Spin-3/2 Ising model on the trellis lattice, with J₁, J₂, J₂′, J₃ and D

The infinite trellis lattice has sites (0,0), (0,1), repeated with periods (2,0) and (1,2), with metric R² = x² + 3y². Each site has a doubled spin S = ±1 or ±3, and H = Σ J SᵢSⱼ + Σ D Sᵢ², counting each pair once, with couplings labelled by symmetry class.

class | R² | example | pairs per site
1 | 3 | (0,0) to (0,1) | 1/2
2 | 4 | (1,−1) to (0,0) | 1
2′ | 4 | (0,0) to (2,0) | 1
3 | 7 | (0,0) to (2,1) | 1

Bound the ground-state energy per site, E₀, for (J₁, J₂, J₂′, J₃, D) = (5, 1, 1, −2, 1), (4, 2, 2, 1, 2), (5, −5, 4, 1, 4) and (8, −6, 2, 2, −1).

With spatial averages Q = ⟨S²⟩ and C = ⟨SᵢSⱼ⟩, the energy per site is E = (1/2)J₁C₁ + J₂C₂ + J₂′C₂′ + J₃C₃ + DQ. An inequality that holds in every state of a small cluster can be averaged over all the cluster's symmetry images. That makes it a linear constraint on these moments in any configuration, periodic or not. Below, a, b, c, … are the values on a cluster's sites, in order, and brackets give the classes of their pairs. Each step adds a constraint that the last optimum violates, and minimizes E again. The steps were picked from a wider search, with the final certificate known.

For (5, 1, 1, −2, 1), E = Q + (5/2)C₁ + C₂ + C₂′ − 2C₃. Term by term, E ≥ −115/2 at the moments (Q, C₁, C₂, C₂′, C₃) = (1, −9, −9, −9, 9).
On the pair a (0,0), b (2,0) [in class 2′], ⟨(a+b)²⟩ = 2Q + 2C₂′, so L₁ = Q + C₂′ ≥ 0. It was −8 at the last optimum; now linear programming gives E ≥ −99/2 at (1, −9, −9, −1, 9).
On the equilateral triangle a (1,−1), b (0,0), c (2,0) [ab, ac in class 2; bc in 2′], ⟨(a+3b+3c)²⟩ = 19Q + 12C₂ + 18C₂′ ≥ 1, as the sum is odd, so L₂ = −1 + 19Q + 12C₂ + 18C₂′ ≥ 0. It was −108; now E ≥ −791/18 at (9, −9, −9, −31/9, 9).
On (0,0), (2,0), (0,1) [ac in 1; ab in 2′; bc in 3], ⟨(a−b+2c)²⟩ = 6Q + 4C₁ − 2C₂′ − 4C₃, so L₃ = 3Q + 2C₁ − C₂′ − 2C₃ ≥ 0. It was −50/9; now E ≥ −247/6 at (9, −9, −2/3, −9, 9).
On the sites of L₂, 3b² + 3c² + 2ab + 2ac + 6bc ≥ 0 in all 4³ states, so L₄ = 3Q + 2C₂ + 3C₂′ ≥ 0. It was −4/3; now E ≥ −81/2 at (9, −9, 0, −9, 9).
The certificate is E + 81/2 = (1/2)L₃ + (1/2)L₄ + 2(9 − Q) + (3/2)(9 + C₁) + (9 − C₃), in which no term is negative. From above, a search of periodic cells suggests S = −3 where 2x − y ≡ 0, 3 mod 8; otherwise S = +3 (4-site cell). Per cell SᵢSⱼ sums to −18 over 2, 0 over 4, −36 over 4 and 36 over 4 pairs, which matches the optimum, so E₀ = −81/2.
Relative to the ordering energy (a uniformly random configuration’s energy minus this one’s), 5 + 81/2 = 91/2, the gap went 37%, 20%, 7.6%, 1.5%, 0, and dropping one constraint reopens it to 6.6% (L₃) or 1.5% (L₄). For general couplings the multipliers are (3J₂ − 2J₂′)/2 on L₃, J₂/2 on L₄, 6J₂ − 3J₂′ − D on (9 − Q), (J₁ − 6J₂ + 4J₂′)/2 on (9 + C₁) and 2J₂′ − 3J₂ − J₃ on (9 − C₃). Varying D alone, the proof holds for D ≤ 3.

For (4, 2, 2, 1, 2), E = 2Q + 2C₁ + 2C₂ + 2C₂′ + C₃. With L₁ to L₄, E ≥ −33 at (3/2, −9, −9, 9/2, −9).
On (0,0), (0,1) [in class 1], ⟨(a+b)²⟩ = 2Q + 2C₁, so L₅ = Q + C₁ ≥ 0. It was −15/2, but (9, −9, −9, −3, −9) still reaches −33.
On the sites of L₃, (2a+b+2c)² ≥ 1 gives L₆ = −1 + 9Q + 8C₁ + 4C₂′ + 4C₃ ≥ 0. It was −40; now E ≥ −23 at (9, −9, −9, −3, 1).
On the sites of L₂, (a+b+c)² ≥ 1 gives L₇ = −1 + 3Q + 4C₂ + 2C₂′ ≥ 0. It was −16; now E ≥ −15 at (9, −9, −9, 5, −7).
On the sites of L₂, ab + ac + bc ≥ −9 in all 4³ states, so L₈ = 9 + 2C₂ + C₂′ ≥ 0. It was −4; now E ≥ −11 at (9, −9, −8, 7, −9).
On the rectangle a (0,0), b (2,0), c (0,1), d (2,1) [ac, bd in 1; ab, cd in 2′; ad, bc in 3], ⟨(a+b+c+d)²⟩ = 4Q + 4C₁ + 4C₂′ + 4C₃, so L₉ = Q + C₁ + C₂′ + C₃ ≥ 0. It was −2; now E ≥ −9 at (19/3, −19/3, −9, 9, −9).
The certificate is E + 9 = L₅ + L₈ + L₉. Take S = −3 where y ≡ 0 mod 2; otherwise S = +3 (2-site cell). Per cell SᵢSⱼ sums to −9 over 1, −18 over 2, 18 over 2 and −18 over 2 pairs, and the moments are (9, −9, −9, 9, −9), so E₀ = −9.
Relative to the ordering energy, 10 + 9 = 19, the gap went 126%, 126%, 74%, 32%, 11%, 0, and dropping one constraint reopens it to 8.4% (L₅), 21% (L₈) or 11% (L₉).

For (5, −5, 4, 1, 4), E = 4Q + (5/2)C₁ − 5C₂ + 4C₂′ + C₃. With L₁ to L₉, E ≥ −117/2 at (9, −9, 9, −9, 9).
On the sites of L₂, −ab − ac + bc ≥ −9 in all 4³ states, so L₁₀ = 9 − 2C₂ + C₂′ ≥ 0. It was −18; now E ≥ −43/2 at (1, −1, 4, −1, 1).
On a (−1,−1), b (1,−1), c (−2,0), d (0,0), e (2,0), add these lines, whose means follow the arrows:
  9d² + 3(c² + e²) → 15Q
  −8(ac + be) − 9(ad + bd) → −34C₂
  12(cd + de) + ab → 25C₂′
Over 4⁵ states the least sum is −90, so L₁₁ = 90 + 15Q − 34C₂ + 25C₂′ ≥ 0. It was −56; now E ≥ −18 at (1, −1, 15/2, 6, −6).
On a cluster of 6 sites, optimized weights (not listed), checked on all 4⁶ states, give L₁₂ = 117 + 33Q − 64C₂ + 42C₂′ ≥ 0. It was −78; now E ≥ −567/38 at (123/19, −123/19, 45/19, −81/19, 81/19).
The certificate is E + 567/38 = (3/2)L₅ + L₉ + (77/76)L₁₀ + (1/76)L₁₁ + (3/76)L₁₂. Take S = −1 where 2x + 3y ≡ 0 mod 6; S = +1 for 3; S = −3 for 4, 5; otherwise S = +3 (6-site cell). Per cell SᵢSⱼ sums to −19 over 3, 18 over 6, −18 over 6 and 18 over 6 pairs, and the moments are (19/3, −19/3, 3, −3, 3), so −567/38 ≤ E₀ ≤ −29/2. The gap, (1/76)·8 + (3/76)·8 = 8/19, comes from L₁₁ = 8 and L₁₂ = 8. The search did not close it.
Relative to the ordering energy, 20 + 29/2 = 69/2, the gap went 128%, 20%, 10%, 1.2%, and dropping one constraint widens it to 5.7% (L₅), 5.2% (L₉), 16% (L₁₀), 1.6% (L₁₁) or 10% (L₁₂). The simpler choice of S = −3 where 2x − y ≡ 0, 3 mod 8; otherwise S = +3 (4-site cell) has moments (9, −9, 0, −9, 9), so the certificate's nonzero term is L₁₂ = 36, and it lies (3/76)·36 = 27/19 above the lower bound.

For (8, −6, 2, 2, −1), E = −Q + 4C₁ − 6C₂ + 2C₂′ + 2C₃. With L₁ to L₁₂, E ≥ −99 at (9, −9, 9, 9, −9).
The certificate is E + 99 = 2L₁₀ + (9 − Q) + 4(9 + C₁) + 2(9 − C₂) + 2(9 + C₃). Take S = −3 where x + y ≡ 0 mod 2; otherwise S = +3 (4-site cell). Per cell SᵢSⱼ sums to −18 over 2, 36 over 4, 36 over 4 and −36 over 4 pairs, which matches the optimum, so E₀ = −99.
For general couplings the multipliers are J₂′ on L₁₀, −D on (9 − Q), J₁/2 on (9 + C₁), −J₂ − 2J₂′ on (9 − C₂) and J₃ on (9 + C₃). Varying J₂ alone, the proof holds for J₂ ≤ −4.

The searches whose results were kept took 0.5 s.